Casimir bounds for spins 1/2 on a tetrahedron inside an eight-membered ring

All 12 sites have spin s = 1/2. H = Σ J Sᵢ·Sⱼ over 26 bonds:
J = 3 on 1–2, 1–3, 1–4, 1–6, 1–12, 2–3, 2–4, 2–6, 2–8, 3–4, 3–8, 3–10, 4–10, 4–12
J = 2 on 5–6, 5–12, 6–7, 7–8, 8–9, 9–10, 10–11, 11–12
J = 1 on 1–5, 2–7, 3–9, 4–11
Bound E₀, the lowest of its 4096 energies, by splitting H into solvable pieces.

Bounds are rounded outwards (lower ones down, upper ones up). Gaps, the slack and its shares come from the printed numbers.

If H is a sum of pieces, E₀ is at least the sum of their lowest eigenvalues. S(A) sums the spins on the sites A, so S(A)² = Σ s(s+1) + 2Σ Sᵢ·Sⱼ. Two such spins of sizes a and b, coupled to c (written a ⊗ b → c), have S(A)·S(B) = [c(c+1) − a(a+1) − b(b+1)]/2. Images are under the 8 symmetries generated by (2 4)(6 12)(7 11)(8 10) and (1 2)(3 4)(5 7)(8 12)(9 11).

Minimizing each bond, E₀ ≥ −14×3×(1/2)×(1/2 + 1) − 4×(1/2)×(1/2 + 1) − 8×2×(1/2)×(1/2 + 1) = −46.5. That would need S₁·S(2…6,12) = −6×0.75 = −4.5, below its minimum −2.

A star is a site with some of its neighbours. A linear program shares the couplings among stars:
  0.5 S₁·S(2…6) ≥ −0.5×(1/2)×(5/2 + 1) = −0.875 [8 images]
  0.5 S₁·S(2,3,4,6,12) ≥ −0.5×(1/2)×(5/2 + 1) = −0.875; likewise S₂·S(1,3,4,6,8), S₃·S(1,2,4,8,10) and S₄·S(1,2,3,10,12)
  2 S₆·S(1,2,5,7) ≥ −2×(1/2)×(2 + 1) = −3; likewise S₈·S(2,3,7,9), S₁₀·S(3,4,9,11) and S₁₂·S(1,4,5,11)
Pairs in several pieces get their full J: 6×0.5 = 3 on 1–2, 1–3; 2×0.5 = 1 on 1–5; 2 + 2×0.5 = 3 on 1–6 (and pairs equivalent by symmetry). So E₀ ≥ −8×0.875 − 4×0.875 − 4×3 = −22.5. No weights do better: ⟨Sᵢ·Sⱼ⟩ = −0.25 on 1–2, 1–5, 1–6; −0.75 on 1–3; −0.5 on 5–6 (and images) obeys all such inequalities at this energy. But it makes S(1,2,3,4)² = 3 + 2×(−4×0.25 − 2×0.75) = −2, below its minimum 0.

Adding triangles and tetrahedra:
  (3/2) S₆·S(1,2,5,7) ≥ −(3/2)×(1/2)×(2 + 1) = −9/4; likewise S₈·S(2,3,7,9), S₁₀·S(3,4,9,11) and S₁₂·S(1,4,5,11)
  (1/3) S₁·S(3,6,12) ≥ −(1/3)×(1/2)×(3/2 + 1) = −5/12; likewise S₂·S(4,6,8), S₃·S(1,8,10) and S₄·S(2,10,12)
  (7/6) S(1,2,3,4)² ≥ 0
  (1/3) S(1,2,6)² ≥ (1/3)×(1/2)×(3/2) = 1/4; likewise S(1,4,12)², S(2,3,8)² and S(3,4,10)²
  (1/4) S(1,5,6)² ≥ (1/4)×(1/2)×(3/2) = 3/16 [8 images]
Pairs in several pieces get their full J: 7/3 + 2/3 = 3 on 1–2; 7/3 + 2×1/3 = 3 on 1–3; 2×1/2 = 1 on 1–5; 3/2 + 2/3 + 1/2 + 1/3 = 3 on 1–6; 3/2 + 1/2 = 2 on 5–6 (and pairs equivalent by symmetry). Subtract the squares' s(s+1) terms, (44/3)×(3/4) = 11. So E₀ ≥ −4×9/4 − 4×5/12 + 4×1/4 + 8×3/16 − 11 = −115/6. Bicliques such as S(1,2)·S(3,4,6) gain nothing.

S(A)², S(B)² and S(A)·S(B) commute, so mixed pieces are solvable too, bonded or not:
  (3/4) S₁·S(2,3,4,6,12) + (11/100) S(2,3,4,6,12)² is least at 1/2 ⊗ 3/2 → 1: (3/4)×(−5/4) + (11/100)×(15/4) = −21/40 [4 images]
  −(7/100) S₁·S(2,4,7,8,10) + (3/200) S(2,4,7,8,10)² is least at 1/2 ⊗ 1/2 → 1: −(7/100)×(1/4) + (3/200)×(3/4) = −1/160 [8 images]
  −(1/5) S₅·S(1,2,4,7,11) + (7/200) S(1,2,4,7,11)² is least at 1/2 ⊗ 1/2 → 1: −(1/5)×(1/4) + (7/200)×(3/4) = −19/800 [4 images]
  −(1/5) S(5,9)·S(1,2,3,4) − (7/100) S(5,9)² + (13/100) S(1,2,3,4)² is least at 1 ⊗ 0 → 1: −(1/5)×0 − (7/100)×2 + (13/100)×0 = −7/50 [2 images]
  −(3/100) S(1,5)·S(2,7,8) + (1/200) S(1,5)² + (13/200) S(2,7,8)² is least at 1 ⊗ 1/2 → 3/2: −(3/100)×(1/2) + (1/200)×2 + (13/200)×(3/4) = 7/160 [8 images]
  (46/25) S₆·S(1,2,5,7) + (23/100) S(1,2,5,7)² is least at 1/2 ⊗ 2 → 3/2: (46/25)×(−3/2) + (23/100)×6 = −69/50 [4 images]
  −(7/50) S₆·S(1,3,4,12) + (7/200) S(1,3,4,12)² is least at 1/2 ⊗ 1 → 3/2: −(7/50)×(1/2) + (7/200)×2 = 0 [8 images]
  −(3/25) S₁·S₈ ≥ −(3/25)×(1/2)×(1/2) = −3/100; likewise S₁·S₁₀, S₂·S₁₀, S₂·S₁₂, S₃·S₆, S₃·S₁₂, S₄·S₆ and S₄·S₈
Pairs in several pieces get their full J: 2×3/4 + 23/50 + 2×13/50 + 2×11/50 + 6×7/100 − 2×3/100 − 4×7/100 = 3 on 1–2; 2×3/4 + 2×13/50 + 2×11/50 + 6×7/100 + 4×3/100 = 3 on 1–3; 2×23/50 + 2×13/100 + 2×7/100 + 2×3/100 + 2×1/100 − 2×1/5 = 1 on 1–5; 46/25 + 3/4 + 11/50 + 13/100 + 2×7/100 + 2×3/100 − 7/50 = 3 on 1–6; 23/50 + 7/100 − 2×3/100 − 7/100 − 2×1/5 = 0 on 1–7; 2×11/50 + 7/100 + 2×3/100 − 3/100 − 2×7/100 − 3/25 − 2×7/50 = 0 on 1–8; 2×7/100 + 2×3/100 − 1/5 = 0 on 1–9; 46/25 + 13/100 + 3/100 = 2 on 5–6; 23/50 − 2×3/100 − 2×1/5 = 0 on 5–7; 3/100 − 3/100 = 0 on 5–8; 2×7/100 − 7/50 = 0 on 5–9; 11/50 + 2×3/100 − 2×7/50 = 0 on 6–8 (and pairs equivalent by symmetry). Subtract the squares' s(s+1) terms, (107/10)×(3/4) = 321/40. So E₀ ≥ −4×21/40 − 8×1/160 − 4×19/800 − 2×7/50 + 8×7/160 − 4×69/50 − 8×3/100 − 321/40 = −399/25.

Any state's mean energy bounds E₀ from above. A collinear state with 3, 4, 5, 6, 8, 11 down frustrates 1–2, 1–12, 2–7, 3–4, 3–8, 4–11, 5–6, 9–10 and gives −10×0.75 − 6×0.5 − 2×0.25 + 2×0.25 + 2×0.5 + 4×0.75 = −6.5. In a coupled state Sᵢ acts as gᵢS(A) (projection theorem), with g = 1 at first. Joining A to B adds the energy K times the product S(A)·S(B), where K = Σ J gᵢgⱼ over the bonds between them:
  Align S(1,2,10) to 3/2: g = 1/3, inner bonds 3×0.25 = 0.75.
  Align S(3,4,6) to 3/2: g = 1/3, inner bonds 3×0.25 = 0.75.
  Align S(5,11) to 1: g = 1/2.
  Align S(7,9) to 1: g = 1/2.
  S(5,11) with S₁₂, 1 ⊗ 1/2 → 1/2: product (0.75 − 2 − 0.75)/2 = −1, K = 2×2×(1/2) = 2, energy −2; g scales by (2 − 1)/0.75 = 4/3 and −1/3.
  S(1,2,10) with S(3,4,6), 3/2 ⊗ 3/2 → 0: product (0 − 3.75 − 3.75)/2 = −3.75, K = 8×3×(1/3)×(1/3) = 8/3, energy −10.
  S(7,9) with S₈, 1 ⊗ 1/2 → 1/2: product (0.75 − 2 − 0.75)/2 = −1, K = 2×2×(1/2) = 2, energy −2; g scales by (2 − 1)/0.75 = 4/3 and −1/3.
  S(5,11,12) with S(7,8,9), 1/2 ⊗ 1/2 → 0: product (0 − 0.75 − 0.75)/2 = −0.75, K = 0, energy 0.
So E₀ ≤ 2×0.75 − 2×2 − 10 = −12.5, with S = 0.

method | certified E₀ | relative gap to −13.921
26 bonds | ≥ −46.500 | 234%
+ 288 stars | ≥ −22.500 | 62%
+ 17 triangles and tetrahedra | ≥ −19.167 | 38%
+ 27 bicliques | ≥ −19.167 | 38%
46 pieces as above | ≥ −15.960 | 15%
best mixed pieces found on pairs, ≤ 6 connected sites, stars or bicliques (0.1 s) | ≥ −15.700 | 13%
SDP, ⟨O†O⟩ ≥ 0 for O linear in the spins (13 moments, <0.1 s) | ≥ −23.619 | 70%
SDP, O quadratic (225 moments, 0.3 s) | ≥ −14.647 | 5.2%
collinear | ≤ −6.500 | 53%
coupled | ≤ −12.500 | 10%
diagonalization (blocks ≤ 297, <0.1 s) | −13.922 to −13.921 | 0

Uncertified ⟨Sᵢ·Sⱼ⟩, averaged over images, in one of the degenerate ground states (coupled state in brackets): −0.037 (−0.083) on 1–2, −0.353 (−0.417) on 1–3, 0.101 (0.000) on 1–5, −0.276 (−0.208) on 1–6, −0.320 (−0.250) on 5–6. The last split's slack, −13.921 + 15.96 = 2.039, divides among its pieces by how far their means in that state (from unrounded correlations) exceed their minima:
piece | mean | minimum | share with images
−0.14 S₆·S(1,3,4,12) + 0.035 S(1,3,4,12)² | 0.046 | 0 | 18%
1.84 S₆·S(1,2,5,7) + 0.23 S(1,2,5,7)² | −1.298 | −1.38 | 16%
−0.03 S(1,5)·S(2,7,8) + 0.005 S(1,5)² + 0.065 S(2,7,8)² | 0.083 | 7/160 | 15%
0.75 S₁·S(2,3,4,6,12) + 0.11 S(2,3,4,6,12)² | −0.451 | −0.525 | 15%
−0.2 S(5,9)·S(1,2,3,4) − 0.07 S(5,9)² + 0.13 S(1,2,3,4)² | −0.036 | −0.14 | 10%
−0.07 S₁·S(2,4,7,8,10) + 0.015 S(2,4,7,8,10)² | 0.019 | −1/160 | 10%
−0.12 S₁·S₈ | −0.009 | −0.03 | 8%
−0.2 S₅·S(1,2,4,7,11) + 0.035 S(1,2,4,7,11)² | 0.016 | −19/800 | 8%

Diagonalization finds S = 1 for the ground state, not the coupled state's 0. It puts other total spins, led by 0, above −13.718, so at least 0.203 higher.